Orientation of ²³Na²⁰⁵Tl in 6 kV/cm

Treat ²³Na²⁰⁵Tl as a rigid linear rotor with B = 2.285 GHz. A static field of 6 kV/cm acts on its dipole of 1.03 D (B3LYP/def2-TZVPPD). The coupling is 0.5034 GHz per D·kV/cm. In units of B, rounded, with constants dropped and nuclear spin ignored,

H = J² − 1.36 cos θ,

where θ is the angle between axis and field. The angular momentum J has projection M = 0 on the field. Bound the lowest energy E in this sector, and its ⟨cos θ⟩. All claims are about this model, not about experiment.

Bounds, including derived ones and the tabulated min U and max U, are rounded outwards (lower ones down, upper ones up). Slacks come from the printed numbers.

Put c = cos θ and write the state's θ dependence as f(c). Then H takes f to −(1 − c²)f″ + 2cf′ + (−1.36c)f. Dropping the derivatives gives E ≥ −1.36, from c = 1. The field-free state f = 1 has ⟨c⟩ = 0 and ⟨c²⟩ = 1/3, so E ≤ 0.0000.

For f = exp(∫W dc) the local energy is

U = −1.36c + 2cW − (1 − c²)(W′ + W²),

and Barta's inequalities put E between its least and greatest values on [−1, 1]. The least is concave in W, so finding a good polynomial W is a convex problem.

W = 0.55 gives U = −0.3025 − 0.26c + 0.3025c², with minimum −0.3584 at c = 0.43.

W = 0.6186 − 0.0868c gives U ≈ −0.29587 − 0.01541c + 0.11473c² − 0.10739c³ + 0.00753c⁴, with minima −0.2964 at c = 0.08 and −0.2964 at c = 1.

W = 0.6345 − 0.1213c + 0.0276c² gives U ≈ −0.28129 + 0.00773c − 0.011048c² − 0.036834c³ + 0.048976c⁴ − 0.006696c⁵ + 0.000762c⁶, with minima −0.28320 at c = −0.29 and −0.28323 at c = 0.73.

In the table, Ritz's upper bound uses a polynomial f of one degree more than W. Degree 25 gives E ≤ −0.28010506, which is 0.280 below the field-free state's energy. Slack is the distance from min U up to that bound, relative to 0.280. The moments are those of the dual optimum, an uncertified distribution on the lowest points of U.

degree of W | min U | slack | max U | Ritz | ⟨c⟩ | ⟨c²⟩ | time
0 | −0.359 | 28% | 0.26 | −0.2714 | 0.441 | 0.195 | 30 ms
1 | −0.297 | 6.0% | −0.05 | −0.280050 | 0.396 | 0.353 | 50 ms
2 | −0.2833 | 1.1% | −0.206 | −0.28010496 | 0.383 | 0.378 | 60 ms
3 | −0.28083 | 0.26% | −0.256 | −0.28010506 | 0.380 | 0.383 | 100 ms
5 | −0.280135 | 0.011% | −0.2786 | −0.28010506 | 0.378 | 0.385 | 200 ms
7 | −0.2801062 | 0.00041% | −0.280034 | −0.28010506 | 0.378 | 0.385 | 200 ms

The state of degree 25 has ⟨c⟩ = 0.378 and ⟨c²⟩ = 0.385. Altogether −0.2801062 ≤ E ≤ −0.28010506, or about −0.6400 GHz for ²³Na²⁰⁵Tl. Ritz's bound is at least as close as Barta's in every row. The constant W = 1.36/2 would make U flat, and the bound exact, if the cos²θ coupling were W² ≈ 0.462 in place of 0.

E is concave in the coupling x = 1.36 of cos θ, with slope −⟨cos θ⟩. Lower bounds on either side (each from its own W), with the Ritz bound at x (rounded up), therefore enclose the slope. W of degree 0 gives E ≥ −0.04 at x = 0.36 and E ≥ −0.87 at 2.36, so (−0.04 + 0.28)/1 ≤ ⟨cos θ⟩ ≤ (−0.28 + 0.87)/1, or 0.24 ≤ ⟨cos θ⟩ ≤ 0.59. W of degree 1 gives E ≥ −0.188 at x = 1.06 and E ≥ −0.425 at 1.66, so (−0.188 + 0.28)/0.3 ≤ ⟨cos θ⟩ ≤ (−0.28 + 0.425)/0.3, or 0.30 ≤ ⟨cos θ⟩ ≤ 0.49. W of degree 7 gives E ≥ −0.276336 at x = 1.35 and E ≥ −0.283897 at 1.37, so (−0.276336 + 0.280105)/0.01 ≤ ⟨cos θ⟩ ≤ (−0.280105 + 0.283897)/0.01, or 0.3769 ≤ ⟨cos θ⟩ ≤ 0.3792. The mean dipole of ²³Na²⁰⁵Tl along the field is between 0.3882 and 0.3906 D.

Gaps and ratios use the printed bounds unless stated. Intermediate decimals and uncertified values are each rounded from full precision. The final lower bound is the table's at degree 7.